Weighted clusters for the spin-1/2 Heisenberg model in a field on the frustrated bilayer anisotropic triangular lattice, J = (0.3, 0.5, 1, 1, 1), h = 2.5

Spins 1/2 sit on the infinite frustrated bilayer anisotropic triangular lattice. Its 2D cell has two sites (A1, A2), and A1(0,1) is A1 shifted by (0,1) cells. Each cell's 13 bonds form five symmetry classes:
class 1, J₁ = 0.3: A1–A1(0,1), A1–A1(1,−1), A2–A2(0,1), A2–A2(1,−1) (in a layer, making separate nets)
class 2, J₂ = 0.5: A1–A1(1,0), A2–A2(1,0) (in a layer, making chains)
class 3, J₃ = 1: A1–A2 (rungs, making dimers)
class 4, J₄ = 1: A1–A2(0,1), A1–A2(0,−1), A1–A2(1,−1), A1–A2(−1,1) (diagonals between the layers, making separate nets)
class 5, J₅ = 1: A1–A2(1,0), A1–A2(−1,0) (diagonals between the layers, making chains)
H = Σ J Sᵢ·Sⱼ − h Σ Sᶻᵢ counts each bond once, with h = 2.5 and ħ = 1. Bound the ground-state energy per site, e.

Bounds are rounded outwards (lower ones down, upper ones up), and a tiny safety margin can shift even round values. Unless stated otherwise, gaps and percentages come from the printed numbers.

Let c₁, c₂, c₃, c₄, c₅ be the means of ⟨S·S⟩ over each class and m that of ⟨Sᶻ⟩ over the sites. Then e = 0.6 c₁ + 0.5 c₂ + 0.5 c₃ + 2c₄ + c₅ − 2.5 m. Let each bond take the field (25/92)|J| from each end. One bond splits by its total Sᶻ, with levels −0.225, 0.075, −3/460, 18/115 in class 1; −0.375, 0.125, −1/92, 6/23 in class 2; −0.75, 0.25, −1/46, 12/23 in classes 3, 4 and 5. Term by term, e ≥ −2 × 0.225 − 0.375 − (7/2) × 0.75 = −3.4500.

Any state bounds e from above. These repeat a unit along the given cell vectors, perhaps with commuting or disjoint gates on top, so that interval arithmetic can evaluate them on the infinite lattice.
optimized unit | repeated by | e ≤
two unentangled spins | (1,0) (0,1) | −0.8232
two spins with 13 commuting gates exp(−iθSᶻSᶻ), one a bond, in local axes | (1,0) (0,1) | −0.9408
one 16-site cluster | (3,−2) (1,2) | −0.9162
one 16-site cluster joined by four 4-site gates | (3,−2) (1,2) | −0.9417

For Anderson's cluster bound, spread one cell's total couplings, 1.2 for c₁, 1 for c₂, 1 for c₃, 4 for c₄, 2 for c₅ and −5 for m, over the matching terms in a cluster, to make an operator W. Averaged over its symmetry copies, ⟨W⟩ = 2e in the ground state, so e ≥ λ/2 for its lowest eigenvalue λ. The weights can be tuned, and other terms added with weights that cancel over equivalent places, since neither changes that average. These are six of 50 clusters tried with tuned weights, each the best trade-off of bound and simplicity in its size range, except V, picked as a weaker contrast:
I, a tetrahedron with two of its 20 neighbours: A1, A2, A2(0,1), A2(−1,1), A2(1,0), A2(−1,0)
II, A1 with seven of its 13 neighbours: A1, A2, A1(1,0), A1(−1,0), A1(0,1), A1(0,−1), A1(1,−1), A1(−1,1)
III, A1 with nine of its 13 neighbours: A1, A2, A1(1,0), A1(−1,0), A2(1,0), A2(−1,0), A1(0,1), A1(0,−1), A1(1,−1), A1(−1,1)
IV, A1 with eleven of its 13 neighbours: A1, A2, A1(1,0), A1(−1,0), A1(0,1), A1(0,−1), A1(1,−1), A1(−1,1), A2(0,1), A2(0,−1), A2(1,−1), A2(−1,1)
V, a tetrahedron with eight of its 16 neighbours: A1, A2, A1(1,0), A2(1,0), A1(0,1), A2(0,1), A1(1,−1), A2(1,−1), A1(−1,0), A2(−1,0), A1(2,0), A2(2,0)
VI, a class-3 bond with its twelve neighbours: A1, A2, A1(1,0), A1(−1,0), A2(1,0), A2(−1,0), A1(0,1), A1(0,−1), A2(0,1), A2(0,−1), A1(1,−1), A1(−1,1), A2(1,−1), A2(−1,1)

The table has certified lower bounds on e, with the number of free weights in brackets. The gap is from a row's best bound to the best trial state's energy, relative to that energy's magnitude, 0.9417.
cluster | sites | bonds by class | equal weights | tuned weights | added pair terms | added three-site terms | gap | seconds
I | 6 | 4+3+1+2+2 | −1.8431 | −1.2115 (5) | −1.2059 (9) | −1.1952 (17) | 27% | 0.3
II | 8 | 8+4+1+4+2 | −1.7876 | −1.0680 (5) | −1.0673 (9) | −1.0635 (20) | 13% | 1
III | 10 | 8+6+3+8+4 | −1.4576 | −1.0434 (10) | −1.0391 (24) | −1.0342 (80) | 9.8% | 6
IV | 12 | 12+6+5+12+6 | −1.1989 | −1.0393 (12) | −1.0317 (32) | −1.0245 (152)* | 8.8% | 55
V | 12 | 8+6+6+8+6 | −1.4880 | −1.1149 (6) | −1.1069 (14) | −1.0991 (40) | 17% | 10
VI | 14 | 16+8+7+16+8 | −1.1254 | −1.0302 (8) | −1.0214 (20) | not run | 8.5% | 20
A * marks a search that stopped early. On VI, tuned weights close 52% of the gap from −1.1254 and added pair terms 4.8%. The 10 sites of III beat the 12 of V by 0.0649.

Number the sites of IV from 1 to 12. Each row's terms share its weight evenly.
for | terms | equal weight | mean in a ground state of that W | tuned weight
c₁ | 1–5, 1–6, 1–7, 1–8 | 0.4 | 0.174 | 0.34
c₁ | 2–9, 2–10, 2–11, 2–12 | 0.4 | 0.168 | 0.39
c₁ | 3–5, 3–7, 4–6, 4–8 | 0.4 | 0.192 | 0.47
c₂ | 1–3, 1–4 | 1/3 | 0.186 | 0.37
c₂ | 5–8, 6–7 | 1/3 | 0.238 | 0.54
c₂ | 9–12, 10–11 | 1/3 | 0.180 | 0.09
c₃ | 1–2 | 0.2 | −0.205 | 0.78
c₃ | 5–9, 6–10, 7–11, 8–12 | 0.8 | −0.159 | 0.22
c₄ | 1–9, 1–10, 1–11, 1–12 | 4/3 | −0.323 | 0.17
c₄ | 2–5, 2–6, 2–7, 2–8 | 4/3 | −0.318 | 3.56
c₄ | 3–9, 3–11, 4–10, 4–12 | 4/3 | −0.327 | 0.27
c₅ | 2–3, 2–4 | 2/3 | −0.282 | 1.8
c₅ | 5–12, 6–11, 7–10, 8–9 | 4/3 | −0.249 | 0.2
m | 1 | −5/12 | 0.106 | −0.31
m | 2 | −5/12 | −0.207 | −2.46
m | 3, 4 | −5/6 | 0.262 | −0.69
m | 5, 6, 7, 8 | −5/3 | 0.356 | −1.25
m | 9, 10, 11, 12 | −5/3 | 0.038 | −0.29
Equal weights let m be −0.207 on site 2 but 0.356 on the equivalent site 5. Tuning gives these two terms the weights −2.5 and −0.31, and both means become 0.154 in a mixture of the tuned W's lowest states. For total Sᶻ = −1, 0, 1, 2, 3, W's lowest levels are −2.0166, −2.0779, −2.0793, −2.0786, −2.0500, and no other sector goes below the least of them. With these rounded weights, interval Cholesky factorization proves W ≥ −2.0793, so e ≥ −1.0397. The table's −1.0393 comes from a separate certificate, with the weights tuned to seven decimals.

That optimum still tells apart operators that the lattice makes equivalent. Added terms equalize the sets (a), (b) and (c) in turn, each the best of up to four tried, using four of the 20 further free weights.
set | added terms | mean just before its turn | weight
(a) | Sᶻ₁Sᶻ₅, Sᶻ₁Sᶻ₇, Sᶻ₁Sᶻ₆, Sᶻ₁Sᶻ₈ | 0.024 | −0.32
(a) | Sᶻ₂Sᶻ₉, Sᶻ₂Sᶻ₁₁, Sᶻ₂Sᶻ₁₀, Sᶻ₂Sᶻ₁₂ | 0.043 | 0.81
(a) | Sᶻ₄Sᶻ₆, Sᶻ₄Sᶻ₈, Sᶻ₃Sᶻ₅, Sᶻ₃Sᶻ₇ | 0.017 | −0.49
(b) | Sᶻ₂Sᶻ₃, Sᶻ₂Sᶻ₄ | −0.035 | −0.37
(b) | Sᶻ₅Sᶻ₁₂, Sᶻ₆Sᶻ₁₁, Sᶻ₇Sᶻ₁₀, Sᶻ₈Sᶻ₉ | −0.022 | 0.37
(c) | Sᶻ₁Sᶻ₂ | −0.020 | −0.22
(c) | Sᶻ₅Sᶻ₉, Sᶻ₆Sᶻ₁₀, Sᶻ₇Sᶻ₁₁, Sᶻ₈Sᶻ₁₂ | −0.007 | 0.22
The 18 earlier weights are now 0.25, 0.55, 0.4, 0.37, 0.58, 0.05, 0.86, 0.14, 0.22, 3.46, 0.32, 1.91, 0.09, −0.27, −2.44, −0.61, −1.16, −0.52. With this rounding, W ≥ −2.0650, so e ≥ −1.0325, a gain of 0.0072. With unrounded weights, the three steps bring 72%, 16% and 12% of the gain. The table's −1.0317 comes from a separate certificate, with all 32 free weights tuned to seven decimals.

The best lower bound is the table's entry for VI with added pair terms, whose certificate isn't printed. So −1.0214 ≤ e ≤ −0.9417, which is 0.1185 to 0.1982 below the unentangled state's −0.8232. Diagonalizing 16 sites with periods (3,−2) (1,2) gives an uncertified −0.9892.
uncertified mean | optimum of cluster VI | best trial state | difference × coefficient in e
c₁ | 0.2160 | 0.2230 | 0.0042
c₂ | 0.2097 | 0.2221 | 0.0062
c₃ | −0.2123 | −0.2406 | −0.0142
c₄ | −0.2613 | −0.2370 | 0.0486
c₅ | −0.2648 | −0.2139 | 0.0509
m | 0.1449 | 0.1514 | −0.0163
The last column adds up to 0.0794, which differs from cluster VI's gap of 0.0797 owing to rounding.

Retuning cluster IV, without added terms, at other values of h gives these bounds, beside some of its uncertified means:
h | e ≥ | m
1 | −0.8812 | 0.06
1.5 | −0.9188 | 0.09
2 | −0.9707 | 0.12
3 | −1.1210 | 0.18
3.5 | −1.2177 | 0.21
4.5 | −1.4587 | 0.26
Used as a trial state at another h, the original ground state has energy e + (−m)(h − 2.5), which can't be below that row's bound. Since e ≤ −0.9417, h = 4.5 gives m ≤ (−1.4587 + 0.9417)/(−2) ≤ 0.259 and h = 1 gives m ≥ (−0.8812 + 0.9417)/1.5 ≥ 0.040.